Magnetization curves of an Ising model on the stretched triangular lattice, with J₁, J₂, J₃, J₄ and J₅

The infinite stretched triangular lattice consists of the integer points (x, y) with x + y even, with metric R² = x² + 5y². Each site has a spin σ = ±1, and H = Σ J σᵢσⱼ, counting each pair once, with couplings labelled by symmetry class.

class | R² | example | pairs per site
1 | 4 | (0,0) to (2,0) | 1
2 | 6 | (0,0) to (1,1) | 2
3 | 14 | (0,0) to (3,1) | 2
4 | 16 | (0,0) to (4,0) | 1
5 | 20 | (0,0) to (0,2) | 1

Bound the least energy per site E₀ at each magnetization M from 0 to 1, for (J₁, J₂, J₃, J₄, J₅) = (20, 14, 11, 10, −6), (10, 6, 2, 1, −1), (8, 5, 3, 1, 3), (8, 8, 7, 2, 4) and (8, 5, 9, 4, 9).

With spatial averages M = ⟨σ⟩ and C = ⟨σᵢσⱼ⟩, the energy per site is E = J₁C₁ + 2J₂C₂ + 2J₃C₃ + J₄C₄ + J₅C₅. An inequality that holds in every state of a small cluster can be averaged over all the cluster's symmetry images. That makes it a linear constraint on these moments in any configuration, periodic or not. Below, a, b, c, … are the values on a cluster's sites, in order, and brackets give the classes of their pairs. Coexisting domains of two structures attain the chord between their points (M, E). Kanamori's method proves a chord to be E₀ by writing E minus the chord as a sum of nonnegative terms.

For (20, 14, 11, 10, −6), E = 20C₁ + 28C₂ + 22C₃ + 10C₄ − 6C₅. A search of periodic cells suggests these structures, with moments (M, C₁, C₂, C₃, C₄, C₅):
I: σ = −1 only where x ≡ 0, 1, 2 mod 6 (6-site cell); (0, −1/3, 1/3, −1, −1/3, 1); E = −86/3
II: σ = −1 only where x ≡ 0, 1 mod 5 (5-site cell); (1/5, −3/5, 1/5, −3/5, 1/5, 1); E = −118/5
III: σ = −1 only where x ≡ 0, 1 mod 6 (6-site cell); (1/3, −1/3, 1/3, −1/3, −1/3, 1); E = −14
IV: σ = −1 only where x ≡ 0, 2 mod 7 (7-site cell); (3/7, 3/7, −1/7, −1/7, −1/7, 1); E = −6
V: σ = −1 only where x ≡ 0 mod 5 (5-site cell); (3/5, 1/5, 1/5, 1/5, 1/5, 1); E = 10
VI: σ = +1 everywhere; (1, 1, 1, 1, 1, 1); E = 74

On the pair a (0,0), b (3,1) [in class 3], L₁ = ⟨(1−a)(1−b)⟩ = 1 − 2M + C₃ ≥ 0.
On the triangle a (0,0), b (2,0), c (1,1) [ab in class 1; ac, bc in 2], ⟨(a+b−c)²⟩ = 3 + 2C₁ − 4C₂ ≥ 1, as the sum is odd, so L₂ = 1 + C₁ − 2C₂ ≥ 0.
On a (0,0), b (2,0), c (−1,1), d (3,1) [ab in 1; ac, bd in 2; ad, bc in 3; cd in 4], ⟨(a+b+c+d−1)²⟩ = 5 − 8M + 2C₁ + 4C₂ + 4C₃ + 2C₄ ≥ 1, so L₃ = 2 − 4M + C₁ + 2C₂ + 2C₃ + C₄ ≥ 0.
On a (−2,0), b (0,0), c (2,0), d (−1,1), e (1,1) [ab, bc, de in 1; ad, bd, be, ce in 2; ae, cd in 3; ac in 4], ⟨(a+b+c+d+e)²⟩ = 5 + 6C₁ + 8C₂ + 4C₃ + 2C₄ ≥ 1, so L₄ = 2 + 3C₁ + 4C₂ + 2C₃ + C₄ ≥ 0.
Chord I–II is exact, as E − ((76/3)M − 86/3) = 2L₁ + (2/3)L₂ + (16/3)L₃ + (14/3)L₄ + 6(1 − C₅) ≥ 0.
On the sites of L₄, ⟨(a+b+c+d+e−2)²⟩ = 9 − 20M + 6C₁ + 8C₂ + 4C₃ + 2C₄ ≥ 1, so L₅ = 4 − 10M + 3C₁ + 4C₂ + 2C₃ + C₄ ≥ 0.
Chord II–III is exact, as E − (72M − 38) = 2L₁ + (2/3)L₂ + (16/3)L₃ + (14/3)L₅ + 6(1 − C₅) ≥ 0.
On (0,0), (4,0) [in class 4], L₆ = ⟨(1−a)(1−b)⟩ = 1 − 2M + C₄ ≥ 0.
Chord III–IV is exact, as E − (84M − 42) = 6L₁ + 2L₃ + 6L₅ + 2L₆ + 6(1 − C₅) ≥ 0.
On (0,0), (1,1) [in class 2], L₇ = ⟨(1−a)(1−b)⟩ = 1 − 2M + C₂ ≥ 0.
Chord IV–V is exact, as E − ((280/3)M − 46) = (26/3)L₁ + (20/3)L₅ + (10/3)L₆ + (4/3)L₇ + 6(1 − C₅) ≥ 0.
On (0,0), (2,0) [in class 1], L₈ = ⟨(1−a)(1−b)⟩ = 1 − 2M + C₁ ≥ 0.
Chord V–VI is exact, as E − (160M − 86) = 22L₁ + 10L₆ + 28L₇ + 20L₈ + 6(1 − C₅) ≥ 0.

So in a field, with energy E − hM, M = 0 for 0 < h < 76/3, M = 1/5 for 76/3 < h < 72, M = 1/3 for 72 < h < 84, M = 3/7 for 84 < h < 280/3, M = 3/5 for 280/3 < h < 160 and M = 1 for h > 160. A linear program at fixed M also bounds E₀, starting from the range that the one-site moment leaves each term alone (Fréchet's inequalities). The table gives its bound at the M of I, II, III, IV and V as larger clusters are admitted, and the worst gap there, relative to the 86/3 by which I beats a random arrangement with the same M, which has E = 0.

M | 0 | 1/5 | 1/3 | 3/7 | 3/5 | gap
each term alone (Fréchet) | −86 | −54 | −98/3 | −122/7 | 10 | 200%
plus L on ≤ 3 sites | −86 | −54 | −98/3 | −122/7 | 10 | 200%
plus L on ≤ 4 sites | −44 | −146/5 | −58/3 | −82/7 | 10 | 53%
plus L on ≤ 5 sites | −86/3 | −118/5 | −14 | −6 | 10 | 0

For (10, 6, 2, 1, −1), E = 10C₁ + 12C₂ + 4C₃ + C₄ − C₅. The candidates are:
VII: σ = −1 only where x ≡ 0, 1 mod 4 (4-site cell); (0, −1, 0, 0, 1, 1); E = −10
VIII: σ = −1 only where x ≡ 0 mod 3 (3-site cell); (1/3, −1/3, −1/3, 1, −1/3, 1); E = −14/3
IX: σ = −1 only where x ≡ 0 mod 4 (4-site cell); (1/2, 0, 0, 0, 1, 1); E = 0
V: M = 3/5, E = 22/5
VI: M = 1, E = 26

On (−2,0), (0,0), (2,0) [ab, bc in 1; ac in 4], (a+b+c)² ≥ 1 gives L₉ = 1 + 2C₁ + C₄ ≥ 0.
On the parallelogram a (0,0), b (2,0), c (−1,1), d (1,1) [ab, cd in 1; ac, ad, bd in 2; bc in 3], ⟨(a+b+c+d−1)²⟩ = 5 − 8M + 4C₁ + 6C₂ + 2C₃ ≥ 1, so L₁₀ = 2 − 4M + 2C₁ + 3C₂ + C₃ ≥ 0.
Chord VII–VIII is exact, as E − (16M − 10) = L₉ + 4L₁₀ + (1 − C₅) ≥ 0.
Chord VIII–IX is exact, as E − (28M − 14) = L₅ + 2L₇ + 3L₈ + 2L₁₀ + (1 − C₅) ≥ 0.
Chord IX–V is exact, as E − (44M − 22) = 2L₁ + L₅ + 8L₇ + 7L₈ + (1 − C₅) ≥ 0.
Chord V–VI is exact, as E − (54M − 28) = 4L₁ + L₆ + 12L₇ + 10L₈ + (1 − C₅) ≥ 0.
So M = 0 for 0 < h < 16, M = 1/3 for 16 < h < 28, M = 1/2 for 28 < h < 44, M = 3/5 for 44 < h < 54 and M = 1 for h > 54. At M = 0 the linear program's bound, with Fréchet's inequalities always kept, drops from −10 to −32/3 without L₉ and −12 without L₁₀. No other single L matters there.

For (8, 5, 3, 1, 3), E = 8C₁ + 10C₂ + 6C₃ + C₄ + 3C₅. The candidates are:
X: σ = −1 only where x − y ≡ 0 mod 4 (2-site cell); (0, −1, 0, 0, 1, −1); E = −10
XI: σ = −1 only where 9x − y ≡ 0, 4, 8, 14 mod 20 (10-site cell); (1/5, −3/5, 0, 0, 1/5, −3/5); E = −32/5
XII: σ = −1 only where 5x − y ≡ 0, 4 mod 12 (6-site cell); (1/3, −1/3, 0, 0, 1/3, −1/3); E = −10/3
XIII: σ = −1 only at (0,0), with periods (4,0), (2,2) (4-site cell); (1/2, 0, 0, 0, 1, 0); E = 1
XIV: σ = −1 only where 5x − y ≡ 0 mod 12 (6-site cell); (2/3, 1/3, 1/3, 1/3, 1/3, 1/3); E = 28/3
VI: M = 1, E = 28

On (0,0), (0,2) [in class 5], L₁₁ = ⟨(1−a)(1−b)⟩ = 1 − 2M + C₅ ≥ 0.
On a (0,0), b (1,1), c (3,1), d (0,2) [bc in 1; ab, bd in 2; ac, cd in 3; ad in 5], ⟨(a+b+c+d−1)²⟩ = 5 − 8M + 2C₁ + 4C₂ + 4C₃ + 2C₅ ≥ 1, so L₁₂ = 2 − 4M + C₁ + 2C₂ + 2C₃ + C₅ ≥ 0.
Chord X–XI is exact, as E − (18M − 10) = L₉ + 2L₁₀ + L₁₁ + 2L₁₂ ≥ 0.
On a (−2,0), b (0,0), c (2,0), d (−1,1), e (1,1), f (3,1), g (0,2), k (2,2), add these lines, whose means follow the arrows:
  −2(b + c + d + e + f + g + k) → −14M
  bc + de + ef + gk → 4C₁
  bd + be + ce + cf + dg + eg + ek + fk → 8C₂
  bf + cd + dk + fg → 4C₃
  ac + df → 2C₄
  bg + ck → 2C₅
  bk − ag → 0, in a further class 6, with R² = 24
Over 2⁸ states the least sum is −6, so L₁₃ = 3 − 7M + 2C₁ + 4C₂ + 2C₃ + C₄ + C₅ ≥ 0.
Chord XI–XII is exact, as E − (23M − 11) = (5/2)L₈ + L₁₀ + (1/2)L₁₁ + (3/2)L₁₂ + L₁₃ ≥ 0.
Chord XII–XIII is exact, as E − (26M − 12) = L₅ + (3/2)L₈ + L₁₀ + (3/2)L₁₁ + (3/2)L₁₂ ≥ 0.
On the sites of L₁₃, add:
  −4(b + c + d + e + f + g + k) → −28M
  bc + de + ef + gk → 4C₁
  bd + be + ce + cf + dg + eg + ek + fk → 8C₂
  bf + cd + dk + fg → 4C₃
  ac + df → 2C₄
  bg + ck → 2C₅
  bk − ag → 0, in class 6
Over 2⁸ states the least sum is −12, so L₁₄ = 6 − 14M + 2C₁ + 4C₂ + 2C₃ + C₄ + C₅ ≥ 0.
Chord XIII–XIV is exact, as E − (50M − 24) = 4L₁ + 6L₇ + 6L₈ + 2L₁₁ + L₁₄ ≥ 0.
Chord XIV–VI is exact, as E − (56M − 28) = 6L₁ + L₆ + 10L₇ + 8L₈ + 3L₁₁ ≥ 0.
So M = 0 for 0 < h < 18, M = 1/5 for 18 < h < 23, M = 1/3 for 23 < h < 26, M = 1/2 for 26 < h < 50, M = 2/3 for 50 < h < 56 and M = 1 for h > 56. At M = 0 the linear program's bound drops from −10 to −54/5 without L₁₂. No other single L matters there.

For (8, 8, 7, 2, 4), E = 8C₁ + 16C₂ + 14C₃ + 2C₄ + 4C₅. The candidates are:
XV: σ = −1 only where x ≡ 0 mod 2 (2-site cell); (0, 1, −1, −1, 1, 1); E = −16
XVI: σ = −1 only where 2x + y ≡ 0, 2 mod 6 (6-site cell); (1/3, 1/3, −1/3, −1/3, 1/3, 1/3); E = −16/3
XIII: M = 1/2, E = 2
XIV: M = 2/3, E = 44/3
VI: M = 1, E = 44

Chord XV–XVI is exact, as E − (32M − 16) = L₁ + 2L₃ + L₇ + L₁₀ + 4L₁₂ ≥ 0.
On a (1,−1), b (−2,0), c (0,0), d (2,0), e (1,1) [bc, cd in 1; ac, ad, ce, de in 2; ab, be in 3; bd in 4; ae in 5], ⟨(a+b+c+d+e−2)²⟩ = 9 − 20M + 4C₁ + 8C₂ + 4C₃ + 2C₄ + 2C₅ ≥ 1, so L₁₅ = 4 − 10M + 2C₁ + 4C₂ + 2C₃ + C₄ + C₅ ≥ 0.
Chord XVI–XIII is exact, as E − (44M − 20) = 4L₁ + L₅ + 2L₇ + 3L₁₂ + L₁₅ ≥ 0.
Chord XIII–XIV is exact, as E − (76M − 36) = 10L₁ + 8L₇ + 4L₈ + 2L₁₁ + 2L₁₄ ≥ 0.
Chord XIV–VI is exact, as E − (88M − 44) = 14L₁ + 2L₆ + 16L₇ + 8L₈ + 4L₁₁ ≥ 0.
So M = 0 for 0 < h < 32, M = 1/3 for 32 < h < 44, M = 1/2 for 44 < h < 76, M = 2/3 for 76 < h < 88 and M = 1 for h > 88. At M = 0 the linear program's bound drops from −16 to −20 without L₁₂. No other single L matters there.

For (8, 5, 9, 4, 9), E = 8C₁ + 10C₂ + 18C₃ + 4C₄ + 9C₅. The candidates are:
X: M = 0, E = −13
XVII: σ = −1 only where 3x + 2y ≡ 0, 1, 3, 6, 8, 9, 11, 16 mod 18 (18-site cell); (1/9, −1/3, 0, −1/9, −1/3, −7/9); E = −13
XVIII: σ = −1 only where x − y ≡ 0 mod 3 (3-site cell); (1/3, −1/3, 1/3, −1/3, −1/3, −1/3); E = −29/3
XIV: M = 2/3, E = 49/3
VI: M = 1, E = 49

On (0,0), (3,1), (0,2) [ab, bc in 3; ac in 5], (a+b+c)² ≥ 1 gives L₁₆ = 1 + 2C₃ + C₅ ≥ 0.
On the sites of L₁₅, ⟨(a+b+c+d+e)²⟩ = 5 + 4C₁ + 8C₂ + 4C₃ + 2C₄ + 2C₅ ≥ 1, so L₁₇ = 2 + 2C₁ + 4C₂ + 2C₃ + C₄ + C₅ ≥ 0.
Chord X–XVII is exact, as E + 13 = (3/2)L₉ + (13/2)L₁₆ + (5/2)L₁₇ ≥ 0.
On a (−2,0), b (0,0), c (2,0), d (−3,1), e (−1,1), f (1,1), g (3,1), k (−2,2), l (0,2), m (2,2), add:
  −2(b + d + g + l) − 3(a + c + k + m) − 4(e + f) → −28M
  4ef + 2(ab + bc + kl + lm) + de + fg → 14C₁
  2(ad + ae + be + bf + cf + cg + dk + ek + el + fl + fm + gm) → 24C₂
  4(af + ce + em + fk) + 2(bd + bg + dl + gl) → 24C₃
  3(df + eg) + 2(ac + km) → 10C₄
  3(ak + cm) + 2bl → 8C₅
Over 2¹⁰ states the least sum is −20, so L₁₈ = 10 − 14M + 7C₁ + 12C₂ + 12C₃ + 5C₄ + 4C₅ ≥ 0.
On a (−2,0), b (0,0), c (2,0), d (4,0), e (−1,1), f (1,1), g (3,1), k (−2,2), l (0,2), m (2,2), o (4,2), add:
  −(a + b + c + d + e + g + k + l + m + o) − 2f → −12M
  2(bc + lm) + ab + cd + ef + fg + kl + mo → 10C₁
  ae + bf + cf + dg + ek + fl + fm + go → 8C₂
  af + bg + ce + df + em + fk + fo + gl → 8C₃
  ac + bd + km + lo → 4C₄
  ak + bl + cm + do → 4C₅
Over 2¹¹ states the least sum is −10, so L₁₉ = 5 − 6M + 5C₁ + 4C₂ + 4C₃ + 2C₄ + 2C₅ ≥ 0.
On a (−1,−1), b (3,−1), c (0,0), d (2,0), e (−1,1), f (1,1), g (3,1), k (0,2), l (2,2), m (−1,3), o (3,3), add:
  −(a + b + m + o) − 3(c + d + e + g + k + l) → −22M
  3(cd + kl) → 6C₁
  2(ce + dg + ek + gl) + ac + bd + km + lo → 12C₂
  2(cg + de + el + gk) + ad + bc + ko + lm → 12C₃
  ab + eg + mo → 3C₄
  2(ck + dl) + ae + bg + em + go → 8C₅
  2(cl + dk) − (af + bf + fm + fo) → 0, in class 6
Over 2¹¹ states the least sum is −13, so L₂₀ = 13 − 22M + 6C₁ + 12C₂ + 12C₃ + 3C₄ + 8C₅ ≥ 0.
Chord XVII–XVIII is exact, as E − (15M − 44/3) = (2/15)L₁₁ + 4L₁₆ + (3/10)L₁₈ + (9/10)L₁₉ + (7/30)L₂₀ ≥ 0.
On the sites of L₁₈, add:
  −4(a + b + c + d + g + k + l + m) − 6(e + f) → −44M
  2ef + ab + bc + de + fg + kl + lm → 8C₁
  ad + ae + be + bf + cf + cg + dk + ek + el + fl + fm + gm → 12C₂
  af + bd + bg + ce + dl + em + fk + gl → 8C₃
  ac + df + eg + km → 4C₄
  ak + cm → 2C₅
Over 2¹⁰ states the least sum is −18, so L₂₁ = 9 − 22M + 4C₁ + 6C₂ + 4C₃ + 2C₄ + C₅ ≥ 0.
Chord XVIII–XIV is exact, as E − (78M − 107/3) = (34/3)L₁ + (2/3)L₆ + (4/3)L₈ + (22/3)L₁₁ + (5/3)L₂₁ ≥ 0.
Chord XIV–VI is exact, as E − (98M − 49) = 18L₁ + 4L₆ + 10L₇ + 8L₈ + 9L₁₁ ≥ 0.
So M = 1/9 for 0 < h < 15, M = 1/3 for 15 < h < 78, M = 2/3 for 78 < h < 98 and M = 1 for h > 98.

The searches whose results were kept took 2 s.